Weighted cluster bounds for the t–Jz model on the diamond lattice at n = 1/2

Spin-½ electrons move on an infinite three-dimensional lattice with sites A and B in each cell, and the operators c are projected so that no site is doubly occupied. Each cell's bonds, with the far end's cell offset in brackets, are A–B, B–A(1,0,0), B–A(0,1,0), B–A(0,0,1). Each site has four bonds.

  H = Σ_bonds [−t T_ij + Jz(Sᶻ_i Sᶻ_j − (1/4) n_i n_j)],

with T_ij = Σ_σ (c†_iσ c_jσ + h.c.), n_i = n_i↑ + n_i↓ and S_i the spin at i. Here t = 1 and Jz = 0.3. There are n = 1/2 electrons per site, or 1 per cell, with any magnetization, and e is the ground-state energy per site. How well do clusters of 2 to 10 sites bound e from below?

Bounds are rounded outwards (lower ones down, upper ones up). Unless stated otherwise, gaps and percentages come from the printed numbers.

Single bonds. First write H as a sum of two-site operators h.
  4 per cell: h = −T_12 + 0.3 Sᶻ_1 Sᶻ_2 − 0.075 n_1 n_2. With N = 0 to 2 electrons the lowest levels are 0, −1 and −0.15.
A bond holds N = 1 on average, and that level lies on the levels' lower convex hull, so e ≥ 2 × [−1] = −2.0000.

Upper bounds come from trial states. Uncorrelated sites, filled at random, have energy −0.0375. A Fermi sea with one fixed spin direction on each site (a net spin of 0.25 per site) gives e ≤ −0.9287. Separate rods holding 3/4 of the bonds, in matrix-product states of bond dimension 50, give e ≤ −0.7716. A gap is the distance from a lower bound to −0.9287, relative to the energy −0.0375 + 0.9287 = 0.8912 gained over the uncorrelated sites.

Anderson's clusters. Averaging a ground state over the lattice's symmetries keeps its energy and gives equivalent terms equal means. All sites are equivalent. So if a cluster operator h has the same total coefficient, for each type of term, as one cell of H − μ Σ n_i, then 2e − μ = ⟨h⟩, which is at least the lowest level λ of h over all sectors of particle number and Sᶻ. Each bound has its own best μ, and a cluster's means refer to a mixture of the lowest states of h with the right density. The table gives the lower bound on e when each total is shared equally, and when the shares are optimized. Sites are named by position, so B100 is site B of cell (1,0,0).
row | sites | shape | bonds | largest sector | equal weights | optimized | gap | seconds
(a) | A000 B000 A001 | path | 2 | 6 | −1.4528 | −1.4523 | 59% | <0.1
(b) | A000 B000 A001 A010 | star | 3 | 12 | −1.3843 | −1.3834 | 51% | <0.1
(c) | A000 B000 A001 A010 A100 | star | 4 | 30 | −1.2177 | −1.2168 | 32% | 0.1
(d) | B000 A001 B001 A010 B010 A011 | 6-ring | 6 | 90 | −1.3619 | −1.3619 | 49% | <0.1
(e) | A000 B000 A001 B001 A010 A100 | tree | 5 | 90 | −1.3180 | −1.2036 | 31% | 0.4
(f) | A001 B001 B010 A011 B100 A101 A110 | 6-ring, one dangling site | 7 | 210 | −1.2905 | −1.2561 | 37% | 0.6
(g) | A001 B001 A002 B010 A011 B011 A101 | tree | 6 | 210 | −1.2461 | −1.1822 | 28% | 0.8
(h) | B000 A001 B001 A010 B010 B100 A101 A110 | 8-ring | 8 | 560 | −1.3502 | −1.3502 | 47% | 0.4
(i) | A011 B011 A012 A021 B101 B110 A111 B111 | tree | 7 | 560 | −1.2347 | −1.1593 | 26% | 1
(j) | B000 A001 B001 A010 B010 A011 A100 B100 A101 | two 6-rings | 10 | 1680 | −1.2382 | −1.2124 | 32% | 4
(k) | A011 B011 A012 B012 A021 B101 B110 A111 B111 | tree | 8 | 1680 | −1.2483 | −1.1497 | 25% | 7
(l) | B000 A001 B001 A010 B010 A011 A100 B100 A101 A110 | four 6-rings | 12 | 4200 | −1.1987 | −1.1983 | 30% | 7
(m) | A011 B011 A012 B020 A021 B021 B101 B110 A111 B111 | tree | 9 | 4200 | −1.2196 | −1.1394 | 24% | 13
With equal weights (d), (e), (f), (g), (h), (i), (j), (k) and (m) each lose to some smaller cluster. Optimized, (g) with 7 sites beats every equal-weight row. At equal size, optimized (e) beats (d), (g) beats (f), (i) beats (h), (k) beats (j) and (m) beats (l) despite having fewer bonds.

Number the sites as listed, from 1. Row (a) has bonds 12 23. Its optimized weights, at μ = −0.3, round to
  h = −4(T_12 + T_23)/2 + 1.2(Sᶻ_1 Sᶻ_2 + Sᶻ_2 Sᶻ_3)/2 − 0.3(n_1 n_2 + n_2 n_3)/2 + 0.3(n_1 + n_3)/2 + 0.3 n_2.
With 0, 1, 2, … electrons the lowest levels are about 0.00, −2.604, −2.604, 0.00. The proved minimum gives e ≥ [−2.6045 − 0.3]/2 ≥ −1.4523.

Row (c) has bonds 12 23 24 25. Its optimized weights, at μ = 0.36, round to
  h = −4(T_12 + T_23 + T_24 + T_25)/4 + 1.2(Sᶻ_1 Sᶻ_2 + Sᶻ_2 Sᶻ_3 + Sᶻ_2 Sᶻ_4 + Sᶻ_2 Sᶻ_5)/4 − 0.3(n_1 n_2 + n_2 n_3 + n_2 n_4 + n_2 n_5)/4 − 0.73(n_1 + n_3 + n_4 + n_5)/4 + 0.01 n_2.
The levels are about 0.00, −2.09, −2.793, −2.794, −2.784, −1.32. The proved minimum gives e ≥ [−2.7936 + 0.36]/2 = −1.2168.

Row (e) has bonds 12 23 25 26 34. Its optimized weights, at μ = 0.1, round to
  h = −2.53(T_12 + T_25 + T_26)/3 − 1.15 T_23 − 0.32 T_34 − 0.47(Sᶻ_1 Sᶻ_2 + Sᶻ_2 Sᶻ_5 + Sᶻ_2 Sᶻ_6)/3 + 0.98 Sᶻ_2 Sᶻ_3 + 0.69 Sᶻ_3 Sᶻ_4 + 0.32(n_1 n_2 + n_2 n_5 + n_2 n_6)/3 − 0.22 n_2 n_3 − 0.4 n_3 n_4 − 0.71(n_1 + n_5 + n_6)/3 − 0.15 n_2 + 0.36 n_3 + 0.3 n_4.
The levels are about 0.00, −1.96, −2.507, −2.507, −2.507, −2.498, −1.04. The proved minimum gives e ≥ [−2.5073 + 0.1]/2 ≥ −1.2037. A separate certificate, not shown, has less rounded coefficients, and its own minimum over all particle numbers gives −1.2036.

Row (k) has bonds 12 23 25 28 34 68 78 89. In its certificate, at μ = −0.13, h is the sum over rows of the coefficient times the average of the operators.
operators | equal share | mean at equal shares (uncertified) | optimized coefficient, rounded
T_ij, total −4:
  T_12, T_25 | 1/4 | 0.64 | −0.91
  T_23 | 1/8 | 0.42 | −0.55
  T_28 | 1/8 | 0.32 | −1.33
  T_34 | 1/8 | 0.88 | −0.13
  T_68, T_78, T_89 | 3/8 | 0.64 | −1.08
Sᶻ_i Sᶻ_j, total 1.2:
  Sᶻ_1 Sᶻ_2, Sᶻ_2 Sᶻ_5 | 1/4 | −0.04 | −0.39
  Sᶻ_2 Sᶻ_3 | 1/8 | −0.03 | 0.02
  Sᶻ_2 Sᶻ_8 | 1/8 | −0.01 | 1.75
  Sᶻ_3 Sᶻ_4 | 1/8 | −0.01 | 0.23
  Sᶻ_6 Sᶻ_8, Sᶻ_7 Sᶻ_8, Sᶻ_8 Sᶻ_9 | 3/8 | −0.04 | −0.41
n_i n_j, total −0.3:
  n_1 n_2, n_2 n_5 | 1/4 | 0.18 | 0
  n_2 n_3 | 1/8 | 0.23 | −0.09
  n_2 n_8 | 1/8 | 0.26 | −0.86
  n_3 n_4 | 1/8 | 0.06 | −0.11
  n_6 n_8, n_7 n_8, n_8 n_9 | 3/8 | 0.17 | 0.76
n_i, total 0.26:
  n_1, n_5 | 2/9 | 0.51 | −0.08
  n_2 | 1/9 | 0.53 | 0.58
  n_3 | 1/9 | 0.51 | 0.09
  n_4 | 1/9 | 0.50 | 0.07
  n_6, n_7, n_9 | 1/3 | 0.47 | −0.53
  n_8 | 1/9 | 0.52 | 0.13
The levels are about 0.00, −1.40, −1.99, −2.11, −2.170, −2.169, −2.171, −2.154, −1.70, −0.74. The proved minimum gives e ≥ [−2.1707 − 0.13]/2 ≥ −1.1504. A separate certificate with less rounded coefficients gives −1.1497. Equal weights let ⟨T_34⟩ exceed ⟨T_28⟩ by 0.56, and the optimum brings both to about 0.55.

Reweighting (k) gains 0.0986, or 31% of its gap at equal weights. By the unrounded bounds of separate runs, reweighting only T_ij gives 82% of that gain, only n_i n_j gives 29%, only Sᶻ_i Sᶻ_j gives 21% and only n_i gives 3%. Reweighting all but T_ij gives 73%, all but n_i n_j gives 98%, all but Sᶻ_i Sᶻ_j gives 92% and all but n_i gives 96%.

The gap 0.2210 of (k) splits among the terms of H by the difference of their uncertified means:
term | coefficient per site | mean in the bound | in the best trial state | part of the gap
T_ij | −2 | 0.552 | 0.449 | 0.206
Sᶻ_i Sᶻ_j | 0.6 | −0.027 | 0.000 | 0.016
n_i n_j | −0.15 | 0.196 | 0.200 | −0.001

Result: −1.1394 ≤ e ≤ −0.9287, a gap of 24%. The lower bound comes from row (m), by a separate certificate that is not shown.